Barta's bound for the Heisenberg model on a 20-site fragment of the simple cubic lattice

For 20 spins 1/2, H = Σ Sᵢ·Sⱼ over 32 bonds: the path 3–4–…–8, the path 13–14–…–18, 1–2, 1–4, 1–11, 2–5, 2–12, 3–13, 4–14, 5–15, 6–9, 6–16, 7–10, 7–17, 8–18, 9–10, 9–19, 10–20, 11–12, 11–14, 12–15, 16–19, 17–20, 19–20. Bound the lowest energy E with total Sᶻ = 0, and the step from E to the lowest energy with Sᶻ = 1.

Bounds are rounded outwards (lower ones down, upper ones up) unless marked “about”. Errors and the step's range come from the printed bounds.

Rotating the sublattice {1,3,5,7,9,12,14,16,18,20} by π about z (Marshall) makes every exchange element −1/2, so E ≥ min Hψ/ψ for any ψ > 0 on the 184,756 configurations with 10 spins down. By Lieb–Mattis the ground state has spin (10 − 10)/2 = 0, so E is its energy. If a counts antiparallel bonds, ψ = 1 has Hψ/ψ = 8 − a. As a is at most 32 and averages 32×2×10×10/(20×19) = 320/19, −24 ≤ E ≤ −8.842.

Take ψ = tᵃ with t = 1.27. Exchanging an antiparallel bond's spins adds −½t^(the change in a) to the diagonal energy. The worst configuration at 13 of the 26 values of a:
a | configurations | down spins of the worst | Hψ/ψ
32 | 2 | {2,4,6,8,10,11,13,15,17,19} | −8 − ½(2t⁻² + 12t⁻⁴ + 8t⁻⁵ + 10t⁻⁶) ≥ −13.329
28 | 50 | {2,3,6,8,10,11,14,15,17,19} | −6 − ½(t² + 3 + 5t⁻² + 2t⁻³ + 9t⁻⁴ + 4t⁻⁵ + 4t⁻⁶) ≥ −13.157
26 | 270 | {2,4,5,6,8,10,11,13,17,19} | −5 − ½(t⁶ + 1 + 8t⁻² + 4t⁻³ + 9t⁻⁴ + 2t⁻⁵ + t⁻⁶) ≥ −13.206
24 | 1028 | {2,4,5,8,10,11,13,16,17,19} | −4 − ½(4t² + 2 + 12t⁻² + 4t⁻³ + 2t⁻⁴) ≥ −13.307
22 | 4306 | {1,3,8,10,12,14,15,16,17,19} | −3 − ½(2t⁶ + 2 + 12t⁻² + 4t⁻³ + 2t⁻⁴) ≥ −13.277
20 | 12,872 | {1,3,7,8,10,12,14,15,16,19} | −2 − ½(t⁶ + 5t² + 5 + 6t⁻² + 2t⁻³ + t⁻⁴) ≥ −13.171
18 | 24,514 | {1,3,4,7,8,10,12,15,16,19} | −1 − ½(10t² + 8) ≥ −13.065
16 | 27,598 | {2,5,6,7,9,10,11,13,14,18} | −½(t⁶ + 2t⁴ + 6t² + 6 + t⁻²) ≥ −12.849
14 | 15,730 | {2,5…11,13,14} | 1 − ½(2t⁶ + 2t⁴ + 6t² + 4) ≥ −12.637
12 | 5094 | {1,2,4…10,13} | 2 − ½(3t⁶ + 4t⁴ + 2t² + 2 + t⁻²) ≥ −12.420
10 | 874 | {1…10} | 3 − ½(4t⁶ + 4t⁴ + 2t²) ≥ −12.208
8 | 152 | {2,5,6,7,8,12,15,16,17,18} | 4 − ½(2t⁶ + 4t⁵ + 2t⁴) ≥ −9.405
6 | 34 | {1,2,4,5,8,11,12,14,15,18} | 5 − ½(2t⁶ + 4t⁴) ≥ −4.399
The other values of a give at least −13.136, so E ≥ −13.329. Raising t worsens the row a = 22, and lowering it a = 32. Numerically, those values of a hold 12% and 5.8% of the true state's weight.

For comparison, H is the sum of the stars of 2, 3 and 4 bonds around {1,3,5,7,9,12,14,16,18,20}, with the minima −(2 + 2)/4, −(3 + 2)/4 and −(4 + 2)/4, so E ≥ −2×1 − 4×1.25 − 4×1.5 = −13.

The eigenvector certifies −12.04156 ≤ E ≤ −12.04155. Barta's and Rayleigh's bounds, each optimized, with parameters counted after symmetry and errors relative to that upper end:
  tᵃ (1 parameter, 0.3 s): −13.298 (10%) and −11.359 (5.7%)
  a factor per bond (11 parameters, 0.6 s): −13.009 (8.0%) and −11.541 (4.2%)
  + pairs at distance 2 (23 parameters, 1 s): −12.816 (6.4%) and −11.762 (2.3%)
  + all pairs (50 parameters, 5 s): −12.591 (4.6%) and −11.978 (0.53%)
Rayleigh's best t is about 1.379, and at its unrounded value Barta's bound is about −19.9.

With 9 spins down, such functions give [−12.159, −11.442]. So by them alone the singlet–triplet gap lies between −12.159 + 11.978 = −0.181 and −11.442 + 12.591 = 1.149, which doesn't even show its sign. That sector's eigenvector certifies [−11.50395, −11.50394], and the two eigenvectors narrow the difference to [0.5376, 0.53762].